The 5dσ level of OH⁸⁺ at R = 4 bohr

An electron in ℝ³ has H = −½Δ − 8/r_A − 1/r_B in atomic units, with A and B fixed 4 apart. In ξ = (r_A+r_B)/4 and η = (r_B−r_A)/4, 5dσ has axial angular momentum m = 0, 2 nodes in ξ and 2 nodes in η. We enclose the 5dσ eigenvalue E.

Bounds are rounded outwards (lower ones down, upper ones up). Gaps and percentages come from the printed numbers, unless stated otherwise.

At R = 0 the level is the 5d state of charge 9, at −81/50. 3sσ, 4pσ and 5dσ never cross, so at large R they end at −32/9 (n = 3 on A), −2 (n = 4 on A) and −32/25 (n = 5 on A), 5dσ with parabolic numbers n₁ = 2, n₂ = 2.

With E = −(1/8)p², 2r_Ar_B(H−E) splits into
X = −∂(ξ²−1)∂ + p²(ξ²−1) − 36ξ on ξ > 1 and Y = −∂(1−η²)∂ + p²(1−η²) − 28η on |η| < 1.
Let α be X's third eigenvalue, and β Y's third. Both grow with p, and they cancel at the p of 5dσ. So any p and λ with α ≥ λ ≥ −β prove E ≥ −(1/8)p², and the reverse inequalities prove the reverse.

For a lower bound take p = 3.46 and λ = −13.9, and put ν = 36/2p = 900/173 and x = 6.92(ξ−1). Expand in Laguerre functions, f = e^(−x/2) Σ cₖLₖ(x). X is the diagonal 13.84(k+1/2) − ν(ν−1) − 36, plus D†D with D = x d/dx + x/2 − 727/173. D†D is a sum of squares that link neighbouring k. Dropping the squares that reach k ≥ 5 can only lower X + 13.9. It leaves a diagonal tail ≥ 32.1 and this form, exact in the proof and rounded here:
−37.04c₀² − 23.20c₁² − 9.362c₂² + 4.478c₃² + 18.32c₄² + (4.202c₀ + c₁)² + (3.202c₁ + 2c₂)² + (2.202c₂ + 3c₃)² + (1.202c₃ + 4c₄)².
Gaussian elimination, here and below on the exact form, gives the pivots −19.4 (c₀), −11.0 (c₁), 3.21 (c₂), 1.31 (c₃), 16.6 (c₄). Each negative one counts an eigenvalue under λ, and with 2 negative pivots, α ≥ −13.9.

On series Σ (2l+1)uₗPₗ(η) of Legendre polynomials, Y − 13.9 has the form Σ [(2l+1)(l²+l−41.9)uₗ² + 28(l+1)(uₗ−uₗ₊₁)² + 11.9716(l+1)(l+2)(uₗ−uₗ₊₂)²/(2l+3)]. Dropping the squares that reach l ≥ 10 leaves a tail ≥ 68.1 and this symmetric 10×10 band matrix:
l | diagonal | to l+1 | to l+2 | pivot
0 | −5.919 | −28 | −7.981 | −5.92
1 | −21.33 | −56 | −14.37 | 111
2 | −11.00 | −84 | −20.52 | −3.23
3 | 27.67 | −112 | −26.60 | 2335
4 | 108.1 | −140 | −32.65 | 157
5 | 242.4 | −168 | −38.68 | 126
6 | 442.6 | −196 | −44.69 | 130
7 | 720.9 | −224 | −50.70 | 204
8 | 1032 | −252 | – | 540
9 | 1217 | – | – | 1003
With 2 negative pivots, β ≥ 13.9 and E ≥ −(1/8)(3.46)² ≥ −1.497.

For an upper bound keep every square, but set the coefficients with k ≥ 5 or l ≥ 10 to zero, which can only raise α and β. At p = 3.44, λ = −14 and ν = 225/43, X + 14 gives
−37.27c₀² − 23.51c₁² − 9.747c₂² + 4.013c₃² + 17.77c₄² + (4.233c₀ + c₁)² + (3.233c₁ + 2c₂)² + (2.233c₂ + 3c₃)² + (1.233c₃ + 4c₄)² + (0.2326c₄)²,
with pivots −19.4 (c₀), −11.1 (c₁), 2.99 (c₂), −0.461 (c₃), 86.5 (c₄), so α < −14. Y − 14 gives Σ [(2l+1)(l²+l−42)uₗ² + 28(l+1)(uₗ−uₗ₊₁)² + 11.8336(l+1)(l+2)(uₗ−uₗ₊₂)²/(2l+3)]:
l | diagonal | to l+1 | to l+2 | pivot
0 | −6.111 | −28 | −7.889 | −6.11
1 | −21.80 | −56 | −14.20 | 106
2 | −11.82 | −84 | −20.29 | −5.34
3 | 26.50 | −112 | −26.30 | 1430
4 | 106.6 | −140 | −32.27 | 151
5 | 240.5 | −168 | −38.23 | 117
6 | 440.5 | −196 | −44.18 | 102
7 | 718.4 | −224 | −50.12 | 42.5
8 | 1086 | −252 | – | −1598
9 | 1556 | – | – | 1760
With 3 negative pivots, β < 14 and E < −1.479.

Keeping N Laguerre and L Legendre terms, and tuning p, gives these bounds on E. The spreads are the distances between the two bounds on α, and on β, at the true p.
N | L | α spread | β spread | lower | upper | gap/(−E) | time
0 | 0 | – | – | −5.01 | none | – | 5 ms
4 | 4 | 0.2 | 27 | −2.32 | −1.12 | 81% | 5 ms
4 | 6 | 0.2 | 5 | −1.61 | −1.40 | 14% | 6 ms
4 | 8 | 0.2 | 0.7 | −1.517 | −1.480 | 2.5% | 10 ms
5 | 10 | 0.0001 | 0.01 | −1.48835 | −1.48795 | 0.027% | 8 ms
5 | 12 | 0.0001 | 4×10⁻⁵ | −1.4879948 | −1.4879879 | 0.00046% | 8 ms
6 | 14 | 6×10⁻⁷ | 6×10⁻⁸ | −1.487990369 | −1.487990342 | 1.8×10⁻⁶% | 10 ms
The first row, with no squares, solves 10p + 18/p − 324/p² = 58. With long cuts but one whole group of squares omitted, the bound is −2.89 without 28(1−η) (94% too low), −1.97 without p²(1−η²) (32% too low) and −1.81 without D†D (22% too low).

Uncertified, the eigenfunctions of X and Y for 5dσ have ⟨ξ⟩ = 1.756, ⟨ξ²⟩ = 3.541, ⟨η⟩ = 0.364 and ⟨η²⟩ = 0.291. So ⟨1/r_A⟩ = (1/2)(1.756 + 0.364)/(3.541 − 0.291) = 0.326, ⟨1/r_B⟩ = (1/2)(1.756 − 0.364)/(3.541 − 0.291) = 0.214. Their unrounded values give ⟨−½Δ⟩ = 1.33 and, by the virial theorem, dE/dR = 0.038.

Stretching OH⁸⁺ in 5dσ, cuts that reach a gap of 0.01% before rounding give:
R | p | N | L | E
2 | 1.8 | 5 | 9 | [−1.6079, −1.6078]
4 | 3.5 | 5 | 11 | [−1.4881, −1.4879]
6 | 5.1 | 5 | 13 | [−1.4311, −1.4310]
10 | 8.3 | 5 | 15 | [−1.3762, −1.3760]
15 | 12 | 5 | 18 | [−1.3455, −1.3453]
30 | 24 | 4 | 25 | [−1.3133, −1.3131]